A moment bootstrap for the attractive Hubbard model on the diamond chain at n = 2/3

Spin-½ electrons move on an infinite one-dimensional lattice with sites A, B and C in each cell. Each cell's bonds, with the far end's cell offset in brackets, are A–B, A–C, B–A(1), C–A(1). Coordination numbers are 4 for A, and 2 for B and C.

  H = −Σ_bonds t T_ij + Σ_sites U d_i,

with T_ij = Σ_σ (c†_iσ c_jσ + h.c.), n_i = n_i↑ + n_i↓ and d_i = n_i↑ n_i↓. Here t = 1 and U = −3. There are n = 2/3 electrons per site, or 2 per cell, and e is the ground-state energy per site. Which families of operators raise the lower bound on e most?

Bounds on e are rounded outwards (lower ones down, upper ones up). Gaps and percentages come from the rounded bounds.

For any operators O_a, the matrix ⟨O_a† O_b⟩ is positive semidefinite. The expectation values (moments) of a ground state averaged over the symmetries of H obey this. So the least energy of all symmetric moments that do, and that have the given density, is a lower bound, which a sum of squares certifies. Sites are named by position, so B1 is site B of cell 1. The equations of motion
  [c↑(A1), H] = −[c↑(B0) + c↑(C0) + c↑(B1) + c↑(C1)] − 3 n↓(A1) c↑(A1),
  [c↑(B0), H] = −[c↑(A0) + c↑(A1)] − 3 n↓(B0) c↑(B0)
suggest which O to try.

Positive density matrices on single bonds, kept throughout, give e ≥ −2.45079. At that optimum the amplitudes g = ⟨c†_i↑ c_j↑⟩ around site A have Σg² = 4 × 0.3417² ≈ 0.467, above Pauli's limit ⟨n↑⟩(1 − ⟨n↑⟩) = 0.543 × 0.457 ≈ 0.248. Operators are taken from windows: those of radius 0 to 2, counted in bonds, around the sites A0 B0 hold 2, 6 and 9 sites. Taking as O every c_i and c†_i in the largest window gives −2.12691. That optimum has Σg² = 4 × 0.2356² ≈ 0.222. The site is empty, spin up, spin down or doubly occupied with probabilities 0.444, 0.043, 0.043 and 0.470, for which Cauchy–Schwarz allows 0.043(√0.444 + √0.470)² ≈ 0.079, so no state has these moments. Adding b_iσ = (2n_i,−σ − 1)c_iσ gives −1.80432. With windows of radius 0, 1 and 2 this bound is −2.45079, −1.85334 and −1.80432.

Upper bounds come from trial states. Uncorrelated sites, filled at random so as to minimize just the on-site terms, have energy −1. A Hartree–Fock state with no appreciable local spins and about equal densities on equivalent sites gives e ≤ −1.67752. Matrix-product states of bond dimension 16, 40 and 100 give e ≤ −1.71851, −1.72009 and −1.72029. A gap is the distance from a lower bound to −1.72029, relative to the energy −1 + 1.72029 = 0.72029 gained over the uncorrelated sites.

Each round now tries every remaining family and keeps the best. One-site operators fill the window of radius 2, and the others that of radius 1, which has 6 bonds. Here a pair i, j is a bond; a triple i, j, k is any three connected sites; l is two bonds from i; ñ_i = n_i − 1; S is the spin. Adjoints and all spin components are included. The 4-site ρ is the density matrix of the sites A0 B0 C0 A1. A ground state also has ⟨[H, O]⟩ = 0, which is tried for number-conserving O of low degree whose equation needs no new moments. Each entry is the rise of the rounded lower bound, in percent of the distance 0.08403 from −1.80432 to the upper bound, and 0 stands for anything under 0.05.
family | new moments at first | round 1 | round 2 | round 3 | round 4 | round 5 | round 6
{n_i, n_i², S_i, c†_i c_j} | 91 | 0 | 0 | 0 | 0 | 1.1 | 0
{c_i c_i, c_i c_j} | 33 | 0 | 0 | 0 | 0 | 0.6 | 0
ñ_i c_j | 67 | 10.3 | 5.0 | 0.8 | 1.7 | 3.7 | kept
S_i c_j | 76 | 8.2 | 6.6 | 3.8 | kept | kept | kept
c†_i c_j c_j | 67 | 8.9 | 2.1 | 1.0 | 1.1 | 0.9 | 1.7
S_i b_j | 76 | 1.5 | 12.2 | kept | kept | kept | kept
c†_i c_j c_k | 461 | 6.2 | 8.0 | 3.6 | 5.2 | kept | kept
S_i c_l | 96 | 24.4 | kept | kept | kept | kept | kept
S_i S_l | 24 | 0 | 0 | 0 | 0 | 0 | 0
4-site ρ | 288 | 19.4 | 3.9 | 2.1 | 2.5 | 2.7 | 0.5
⟨[H, O]⟩ = 0 | 0 | 0.7 | 0.2 | 0.2 | 0.2 | 1.8 | 1.4
Once S_i c_l is in, the gain from S_i b_j grows from 1.5% to 12.2%. Once c†_i c_j c_k is in, the gain from ñ_i c_j grows from 1.7% to 3.7%. Most of what 4-site ρ offered in round 1 is also supplied by S_i c_l. Most of what c†_i c_j c_j offered in round 1 is also supplied by S_i c_l.

In the ladder each row adds to those above it. The last columns are some uncertified means at one optimum. Sums and limits use their unrounded values.
added | moments | largest matrix | seconds for this solve alone | lower bound | gap | d_i on A | d_i on B and C | T_ij | S_i·S_j | Σg² | its Cauchy–Schwarz limit
bonds only | 14 | 4 | <0.1 | −2.45079 | 101% | 0.419 | 0.105 | 1.367 | −0.186 | 0.467 | 0.186
c_i | 23 | 9 | <0.1 | −2.12691 | 56% | 0.470 | 0.200 | 0.943 | −0.065 | 0.222 | 0.079
b_i | 43 | 18 | <0.1 | −1.80432 | 12% | 0.335 | 0.171 | 0.845 | −0.049 | 0.178 | 0.218
S_i c_l | 139 | 32 | <0.1 | −1.78385 | 8.8% | 0.422 | 0.123 | 0.837 | −0.079 | 0.175 | 0.205
S_i b_j | 275 | 44 | 0.2 | −1.77359 | 7.4% | 0.421 | 0.118 | 0.837 | −0.061 | 0.175 | 0.209
S_i c_j | 396 | 56 | 0.5 | −1.77043 | 7.0% | 0.421 | 0.115 | 0.841 | −0.052 | 0.177 | 0.212
c†_i c_j c_k | 1114 | 110 | 4 | −1.76608 | 6.4% | 0.422 | 0.110 | 0.844 | −0.054 | 0.178 | 0.214
ñ_i c_j | 1227 | 122 | 5 | −1.76299 | 5.9% | 0.425 | 0.105 | 0.846 | −0.054 | 0.179 | 0.216
c†_i c_j c_j | 1355 | 134 | 7 | −1.76155 | 5.7% | 0.428 | 0.102 | 0.847 | −0.054 | 0.179 | 0.216
all the others at once | 1593 | 134 | 10 | −1.76000 | 5.5% | 0.438 | 0.093 | 0.852 | −0.055 | 0.182 | 0.217
A spin with four neighbours has Σ_j S_i·S_j ≥ −1.5. In the row 'c_i', site A holds a spin with probability 0.086, which allows −0.129, yet the sum is −0.260. The later rows respect this to 0.01 at that site.

From the bound −1.76155 after round 6, leaving out c_i costs 0.04927; b_i costs 0.00673; c†_i c_j c_k costs 0.00443; ñ_i c_j costs 0.00374; S_i c_l costs 0.00268; S_i c_j costs 0.00186; c†_i c_j c_j costs 0.00144; S_i b_j costs 0.00051.

The gap 0.03971 of the best bound splits among the terms of H by the difference of their uncertified means:
term | coefficient per site | mean in the bound | in the best trial state | part of the gap
d_i on A | −1 | 0.4378 | 0.5154 | −0.078
d_i on B and C | −2 | 0.0930 | 0.0677 | 0.051
T_ij | −4/3 | 0.8522 | 0.8021 | 0.067

Result: −1.76000 ≤ e ≤ −1.72029, a gap of 5.5%. The best mean-field energy found, −1.67752, is too high by 0.04277 to 0.08248.